Delsarte–Yudin and Cohn–Woo three-point bounds for 38 axes on ℝP⁶ with the Coulomb repulsion 1/r

N = 38 undirected axes in ℝ⁷ act as classical particles. Two at an angle θ have the distance r = sin θ. The energy E sums 1/r over all 703 pairs, and E₀ is its minimum.

Bounds are rounded outwards (lower ones down, upper ones up). The percentages that pairs and triples leave or close come from the printed bounds.

With t = cos²θ, a pair has f(t) = 1/(1 − t)^(1/2). The zonal polynomials of ℝP⁶ are P₁ = (7t − 1)/6, P₂ = (33t² − 18t + 1)/16, P₃ = (143t³ − 143t² + 33t − 1)/32, P₄ = (4199t⁴ − 6188t³ + 2730t² − 364t + 7)/384, … By the addition theorem, each structure factor S_k = 1 + (1/19) Σ_pairs P_k(t) is a sum of squares. For h = Σ c_k P_k,
E = 722 c₀ − 19 h(1) + Σ_pairs (f − h) + 19 Σ_(k≥1) c_k S_k,
so E₀ ≥ 722 c₀ − 19 h(1) if h ≤ f and c₁, c₂, … ≥ 0.

Where should h touch f? The uniform moments are ⟨t^j⟩ = 1/7, 1/21, 5/231, … If S₁ to S_m vanished, a particle's 37 partners would have Σ t^j = 38⟨t^j⟩ − 1 = 31/7, 17/21, −41/231, … up to j = m. Rule m, the Gauss or Radau quadrature for these sums, puts w partners at each root t of a polynomial. As f's derivatives are nonnegative, its Hermite interpolant there is an h ≤ f. Each has c_k ≥ 0, and proves E₀ ≥ 19 Σ w f. The last column is the rule's own 1 + Σ w P_(m+1)(t), which no real configuration can make negative. All entries are calculated from the unrounded t and w.
m | polynomial | t (w) | f(t) | lower bound | S_(m+1)
1 | 259t − 31 | 0.120 (37) | 1.066 | 749.26 | −0.58
2 | t(93t − 17) | 0 (12.77), 0.183 (24.23) | 1.000, 1.106 | 751.886 | 1.5
At m = 3, 165t² + 162t − 23 has a root outside (0, 1). Rule 2 has S₄ = 1.1, S₅ = 0.60, S₆ = 1.4, S₇ = 0.82, S₈ = 1.0, and nothing negative up to k = 14, so by duality those degrees add nothing.

For an explicit h of degree 2, round the nodes to 0, 0.2, 0.2 (doubled where h is tangent). Calculated unrounded and shown to 6 decimals, f's divided differences are
order 0: 1, 1.118034, 1.118034
order 1: 0.59017, 0.698771
order 2: 0.543006
h = 1 + 0.59017t + 0.543006t(t − 0.2)
= 1 + 0.481569t + 0.543006t²
= 1.094653 + 0.666646 P₁ + 0.263276 P₂.
Here f − h = t(t − 0.2)² f⁽³⁾(ξ)/6 ≥ 0, h(1) = 2.024575 and E₀ ≥ 751.87.

Could real particles follow rule 2? Call its shells A, B. The polynomials ℓ_a = Σ ℓ_ak P_k that are 1 on shell a and 0 on the others are 0.2185 − 4.6891 P₁, 0.7815 + 4.6891 P₁. Sums of their products would be uniform averages, so a pair in shell c, at t, would carry 38 Σ ℓ_ak ℓ_bk P_k(t)/n_k − ℓ_a(1)δ_bc − ℓ_b(1)δ_ac triangles with the other sides a and b, where n_k = 1, 27 counts harmonics. The table uses the unrounded t and ℓ.
ab on c | Gram determinant (best signs) | count
AA on A | 1 | 5.598
AB on A | 0.817 | 6.175
BB on A | 0.634 | 18.051
AA on B | 0.817 | 3.256
AB on B | 0.634 | 9.517
BB on B | 0.608 | 13.71
The counts aren't all integers.

For three distinct particles x, y, z let u = x·y, v = x·z, p = y·z − uv and q = (1 − u²)(1 − v²). The zonal polynomials of the azimuths about x become Q₀ = 1, Q₁ = p, Q₂ = (6p² − q)/5, Q₃ = (8p³ − 3pq)/5, Q₄ = (80p⁴ − 48p²q + 3q²)/35, Q₅ = (24p⁵ − 20p³q + 3pq²)/7, … Averaged over triples, for i, j of the parity of k, M_k[i, j] = 36⟨u^i v^j Q_k⟩ + ⟨u^(i+j) (1 − u²)^k⟩ is positive semidefinite, by the same addition theorem, and the Gram determinant requires q ≥ p². A semidefinite program adds this up to total degree D, and interval arithmetic verifies its bound.
D | moments | nearest shells t (w) with w > 0.06, uncertified | lower bound | seconds
8 | 14 | 0 (12.8), 0.18 (24.2) | no gain | 0.2
12 | 33 | 0 (12.8), 0.18 (24.2) | no gain | 0.3
16 | 63 | 0 (12.8), 0.18 (24.2) | no gain | 0.6
20 | 107 | 0 (12.8), 0.18 (24.2) | no gain | 3.2

The best of 1000 numerical descents has, numerically, 9 kinds of site, with t from 4×10⁻⁵ to 0.257. Its verified energy gives 751.886 ≤ E₀ ≤ 752.016. Random positions average 776.44, so the correlation energy (the amount that the upper bound saves) is 24.42. Pairs alone leave 0.53% of the correlation energy. Triples close 0% of that at D = 8, 0% at D = 12, 0% at D = 16 and 0% at D = 20, leaving 0.53%.